The order of the levels of the Lennard-Jones (6,3) potential

In the continuum in three dimensions, H = −∇² + V(r) (ħ = 1, mass ½), with V(r) = 150(1/r⁶ − 2/r³). A level's label starts with its number of radial nodes plus one. In what order do the lowest levels come, and how short a proof does each step have?

Bounds are rounded outwards (lower ones down, upper ones up), and each staircase's heights away from the curve that it bounds, sometimes with an extra margin. Gaps between levels come from the printed numbers.

At a fixed energy ε, the reduced radial function obeys w″ = Qw, with Q = ℓ(ℓ + 1)/r² + (V − ε). By Sturm's theorem its zeros count the sector's levels below ε, and raising Q can only remove zeros. So a staircase above Q can prove that one level is below ε, and a staircase below Q that the next is above. The table lists consecutive levels from a validated integration, with the running number of states, not counting spin. It then gives the gap to the next level, between the middles of their intervals and relative to the lower one's binding energy, a separating ε, and the fewest steps found for the two staircases, with at most 60 each and round radii.

level | E between | states | gap | ε | steps
1s | −116.18 and −116.17 | 1 | 1.5% | – | none found
1p | −114.42 and −114.41 | 4 | 3.1% | – | none found
1d | −110.93 and −110.92 | 9 | 4.7% | – | none found
1f | −105.74 and −105.73 | 16 | 6.5% | – | none found
1g | −98.90 and −98.89 | 25 | 8.5% | −95 | 24 + 13
1h | −90.51 and −90.50 | 36 | 11% | −86 | 19 + 10
1i | −80.67 and −80.66 | 49 | 14% | −75 | 14 + 9
1j | −69.51 and −69.50 | 64 | 3.5% | – | none found
2s | −67.06 and −67.05 | 65 | – | – | –

Two of these pairs of staircases are written out below. On a step of height ±k², let a be k times its length. Then y = w′/w becomes k(y + k tanh a)/(k + y tanh a) for +k², and k(y − k tan a)/(k + y tan a) for −k². w starts at zero, and the last step adds a zero if it's entered with y < −k. A wall is an infinitely high step, which starts w at zero or ends the count. Each row gives the radius where a step ends, its height (proved in interval arithmetic), a, the new y and the zeros so far. The proof itself uses unrounded a and y.

For 1h < −86, Q = 150/r⁶ − 300/r³ + 30/r² + 86, and a staircase above Q must give at least one zero:
r | height | a | y | zeros
0.72 | wall | – | ∞ | 0
0.79 | 416.9 | 1.429 | 22.90 | 0
0.83 | 142.7 | 0.4778 | 15.23 | 0
0.86 | 63.7 | 0.2394 | 11.81 | 0
0.89 | 25.7 | 0.1521 | 9.304 | 0
0.92 | 0.2 | 0.01342 | 7.279 | 0
0.95 | −16.4 | 0.1215 | 5.563 | 0
0.99 | −26.6 | 0.2063 | 3.658 | 0
1.05 | −33.2 | 0.3457 | 1.288 | 0
1.1 | −29.9 | 0.2734 | −0.2299 | 0
1.15 | −23.7 | 0.2434 | −1.456 | 0
1.2 | −16.5 | 0.2031 | −2.475 | 0
1.25 | −9 | 0.1500 | −3.346 | 0
1.3 | −1.7 | 0.06519 | −4.121 | 0
1.35 | 5.4 | 0.1162 | −4.847 | 0
1.4 | 12 | 0.1732 | −5.595 | 0
1.5 | 23.7 | 0.4868 | −7.064 | 0
1.75 | 45.1 | 1.679 | −42.27 | 0
∞ | 86.1 | – | k ≈ 9.279 | 1

For 1i > −86, Q = 150/r⁶ − 300/r³ + 42/r² + 86, and a staircase below Q must give no zeros:
r | height | a | y | zeros
0.79 | 161.8 | 10.05 | 12.72 | 0
0.85 | 53.3 | 0.4380 | 9.156 | 0
0.9 | 8.5 | 0.1458 | 6.585 | 0
0.95 | −13.4 | 0.1830 | 4.431 | 0
1.15 | −23.4 | 0.9675 | −1.111 | 0
1.2 | −14.7 | 0.1917 | −1.966 | 0
1.25 | −8.3 | 0.1440 | −2.646 | 0
1.35 | −1.5 | 0.1225 | −3.810 | 0
1.5 | 11.8 | 0.5153 | −4.600 | 0
∞ | 28.9 | – | k ≈ 5.376 | 0

For 1i < −75, Q = 150/r⁶ − 300/r³ + 42/r² + 75, and a staircase above Q must give at least one zero:
r | height | a | y | zeros
0.74 | wall | – | ∞ | 0
0.81 | 324.9 | 1.262 | 21.17 | 0
0.86 | 105.7 | 0.5141 | 13.19 | 0
0.9 | 30.9 | 0.2224 | 9.482 | 0
0.94 | −2.4 | 0.06197 | 6.803 | 0
0.98 | −21.2 | 0.1842 | 4.662 | 0
1.1 | −30.6 | 0.6638 | 0.2018 | 0
1.15 | −25.6 | 0.2530 | −1.095 | 0
1.2 | −19.2 | 0.2191 | −2.193 | 0
1.25 | −12.3 | 0.1754 | −3.165 | 0
1.3 | −5.6 | 0.1183 | −4.097 | 0
1.4 | 7.1 | 0.2665 | −5.675 | 0
1.6 | 27.2 | 1.043 | −10.59 | 0
∞ | 75.2 | – | k ≈ 8.672 | 1

For 1j > −75, Q = 150/r⁶ − 300/r³ + 56/r² + 75, and a staircase below Q must give no zeros:
r | height | a | y | zeros
0.81 | 126.9 | 9.125 | 11.26 | 0
0.88 | 30 | 0.3834 | 7.573 | 0
0.94 | −5.4 | 0.1394 | 4.973 | 0
1.15 | −21.5 | 0.9737 | −0.7170 | 0
1.2 | −15.1 | 0.1943 | −1.537 | 0
1.25 | −9.5 | 0.1541 | −2.186 | 0
1.35 | −3.5 | 0.1871 | −3.261 | 0
1.5 | 8.5 | 0.4373 | −3.818 | 0
∞ | 24.1 | – | k ≈ 4.909 | 0